Weighted clusters for the spin-1 bilinear-biquadratic model on the bilayer Lieb lattice, J = (1, 1, 1), b = 0.2

Spins 1 sit on the infinite bilayer Lieb lattice. Its 2D cell has six sites (A1, A2, B1 to B4), and B1(0,1) is B1 shifted by (0,1) cells. Each cell's eleven bonds form three symmetry classes:
class 1, J₁ = 1: A1–B1, A1–B1(0,1), A1–B3, A1–B3(−1,0), A2–B2, A2–B2(0,1), A2–B4, A2–B4(−1,0) (in a layer, making separate nets)
class 2, J₂ = 1: A1–A2 (rungs, making dimers)
class 3, J₃ = 1: B1–B2, B3–B4 (rungs, making dimers)
H = Σ J [Sᵢ·Sⱼ + b (Sᵢ·Sⱼ)²] counts each bond once, with b = 0.2 and ħ = 1. Bound the ground-state energy per site, e.

Bounds are rounded outwards (lower ones down, upper ones up). Unless stated otherwise, gaps and percentages come from the printed numbers.

Let c₁, c₂, c₃ be the means of ⟨S·S⟩ over each class and q₁, q₂, q₃ those of ⟨(S·S)²⟩ over each class. Then e = (4/3)c₁ + (1/6)c₂ + (1/3)c₃ + (4/15)q₁ + (1/30)q₂ + (1/15)q₃. One bond has S·S = −2, −1, 1 at total spin 0, 1, 2, with levels −1.2, −0.8, 1.2. Term by term, e ≥ −(11/6) × 1.2 = −2.2000.

Any state bounds e from above. These repeat a unit along the given cell vectors, perhaps with commuting or disjoint gates on top, so that interval arithmetic can evaluate them on the infinite lattice.
optimized unit | repeated by | e ≤
six unentangled spins | (1,0) (0,1) | −1.1 + 10⁻⁶
one 10-site and one 8-site cluster | (1,0) (0,3) | −1.2640
one 10-site and one 8-site cluster joined by four 3-site and two 2-site gates | (1,1) (1,−2) | −1.3421

For Anderson's cluster bound, spread one cell's total couplings, 8 for c₁, 1 for c₂, 2 for c₃, 1.6 for q₁, 0.2 for q₂ and 0.4 for q₃, over the matching terms in a cluster, to make an operator W. Averaged over its symmetry copies, ⟨W⟩ = 6e in the ground state, so e ≥ λ/6 for its lowest eigenvalue λ. The weights can be tuned, and other terms added with weights that cancel over equivalent places, since neither changes that average. These are five of 22 clusters tried with tuned weights, each the best trade-off of bound and simplicity in its size range, except III, picked as a weaker contrast:
I, B1 with its three neighbours and one further site: B1, A1(0,−1), A1, B2, A2(0,−1)
II, A1 with four of its five neighbours and one further site: A1, B1, B3, B3(−1,0), A2, B2
III, a square with two of its eight neighbours: A1, A2, B2, B1, B1(0,1), B2(0,1)
IV, a class-1 bond with five of its six neighbours and one further site: A1, B1, A2, B2, B1(0,1), B3, B3(−1,0), A2(0,−1)
V, a class-2 bond with its eight neighbours: A1, A2, B1, B2, B3, B4, B1(0,1), B2(0,1), B3(−1,0), B4(−1,0)

The table has certified lower bounds on e, with the number of free weights in brackets. The gap is from a row's best bound to the best trial state's energy, relative to 1.8310, that state's depth below the infinite-temperature energy 22/45.
cluster | sites | bonds by class | equal weights | tuned weights | added pair terms | added four-site terms | gap | seconds
I | 5 | 3+1+1 | −1.6407 | −1.6097 (4) | −1.6088 (8) | −1.6088 (9) | 15% | 0.1
II | 6 | 4+1+1 | −1.5626 | −1.5343 (4) | −1.5294 (8) | −1.5293 (9) | 10% | 0.4
III | 6 | 4+1+2 | −1.6627 | none free | none free | none free | 18% | 0.1
IV | 8 | 6+1+1 | −1.4579 | −1.4475 (8) | −1.4163 (20) | −1.4159 (38) | 4.0% | 3
V | 10 | 8+1+4 | −1.4405 | none free | none free | not run | 5.4% | 1
On IV, tuned weights close 9.0% of the gap from −1.4579, added pair terms 27% and added four-site terms 0.35%. The 5 sites of I beat the 6 of III by 0.0539.

Number the sites of IV from 1 to 8. Each row's terms share its weight evenly.
for | terms | equal weight | mean in a ground state of that W | tuned weight
c₁ | 1–2 | 4/3 | −1.127 | 1.9
c₁ | 1–5 | 4/3 | −1.213 | 1.6
c₁ | 1–6, 1–7 | 8/3 | −1.213 | 3.2
c₁ | 3–4 | 4/3 | −1.249 | 0.7
c₁ | 4–8 | 4/3 | −1.300 | 0.6
c₂ | 1–3 | 1 | −1.088 | 1
c₃ | 2–4 | 2 | −1.381 | 2
q₁ | 1–2 | 4/15 | 2.076 | 0.2
q₁ | 1–5 | 4/15 | 2.182 | 0.4
q₁ | 1–6, 1–7 | 8/15 | 2.182 | 0.7
q₁ | 3–4 | 4/15 | 2.214 | 0.2
q₁ | 4–8 | 4/15 | 2.261 | 0.1
q₂ | 1–3 | 0.2 | 2.057 | 0.2
q₃ | 2–4 | 0.4 | 2.379 | 0.4
Equal weights let c₁ be −1.300 on 4–8 but −1.127 on the equivalent 1–2. Tuning gives these two terms the weights 0.60 and 1.9, and both means become −1.195 in a mixture of the tuned W's lowest states. For total Sᶻ = 2, 3, 4, 5, 6, W's lowest levels are −8.6873, −8.6873, −8.6873, −6.6881, −2.5523, and no other sector goes below the least of them. With these rounded weights, interval Cholesky factorization proves W ≥ −8.6874, so e ≥ −1.4479. The table's −1.4475 comes from a separate certificate, with the weights tuned to seven decimals.

That optimum still tells apart operators that the lattice makes equivalent. Added terms equalize the sets (a), (b) and (c) in turn, each the best of up to four tried, using six of the twelve further free weights.
set | added terms | mean just before its turn | weight
(a) | S·S on 1–4 | 0.861 | −1.39
(a) | S·S on 2–3 | 0.952 | 0.863
(a) | S·S on 2–8 | 0.910 | 0.324
(a) | S·S on 3–5 | 0.964 | 0.068
(a) | S·S on 3–6, 3–7 | 0.964 | 0.135
(b) | S·S on 2–6, 2–7 | 0.912 | −0.994
(b) | S·S on 5–6, 5–7 | 0.996 | 0.994
(c) | S·S on 2–5 | 0.891 | −0.497
(c) | S·S on 6–7 | 0.996 | 0.497
The 14 earlier weights are now 1.597, 1.491, 2.982, 0.95, 0.98, 1, 2, 0.469, 0.276, 0.552, 0.153, 0.15, 0.2, 0.4. With this rounding, W ≥ −8.4989, so e ≥ −1.4165, a gain of 0.0314. With unrounded weights, the three steps bring 53%, 25% and 22% of the gain. The table's −1.4163 comes from a separate certificate, with all 20 free weights tuned to seven decimals.

The best lower bound is the table's entry for IV with added four-site terms, whose certificate isn't printed. So −1.4159 ≤ e ≤ −1.3421, which is 0.2421 to 0.3159 below the unentangled state's −1.1. Diagonalizing 12 sites with periods (1,1) (1,−1) gives an uncertified −1.4135.
uncertified mean | optimum of cluster IV | best trial state | difference × coefficient in e
c₁ | −1.1857 | −1.1314 | 0.0724
c₂ | −1.0671 | −1.0853 | −0.0030
c₃ | −1.3751 | −1.3011 | 0.0247
q₁ | 2.1498 | 2.0956 | −0.0145
q₂ | 2.0397 | 2.0608 | 0.0007
q₃ | 2.3994 | 2.3012 | −0.0065
The last column adds up to 0.0738, which is cluster IV's gap.

Retuning cluster IV, without added terms, at other values of b gives these bounds, beside some of its uncertified means:
b | e ≥ | q₁ | q₂ | q₃
−0.4 | −3.9798 | 2.29 | 2.15 | 2.78
−0.2 | −3.1182 | 2.26 | 2.13 | 2.72
0 | −2.2718 | 2.22 | 2.09 | 2.64
0.4 | −0.6575 | 2.06 | 1.95 | 2.25
0.6 | 0.0582 | 1.54 | 1.42 | 1.46
1 | 0.9738 | 1.13 | 1.29 | 1.05
Used as a trial state at another b, the original ground state has energy e + ((4/3)q₁ + (1/6)q₂ + (1/3)q₃)(b − 0.2), which can't be below that row's bound. Since e ≤ −1.3421, b = 0.6 gives (4/3)q₁ + (1/6)q₂ + (1/3)q₃ ≥ (0.0582 + 1.3421)/0.4 ≥ 3.500 and b = −0.4 gives (4/3)q₁ + (1/6)q₂ + (1/3)q₃ ≤ (−3.9798 + 1.3421)/(−0.6) ≤ 4.397.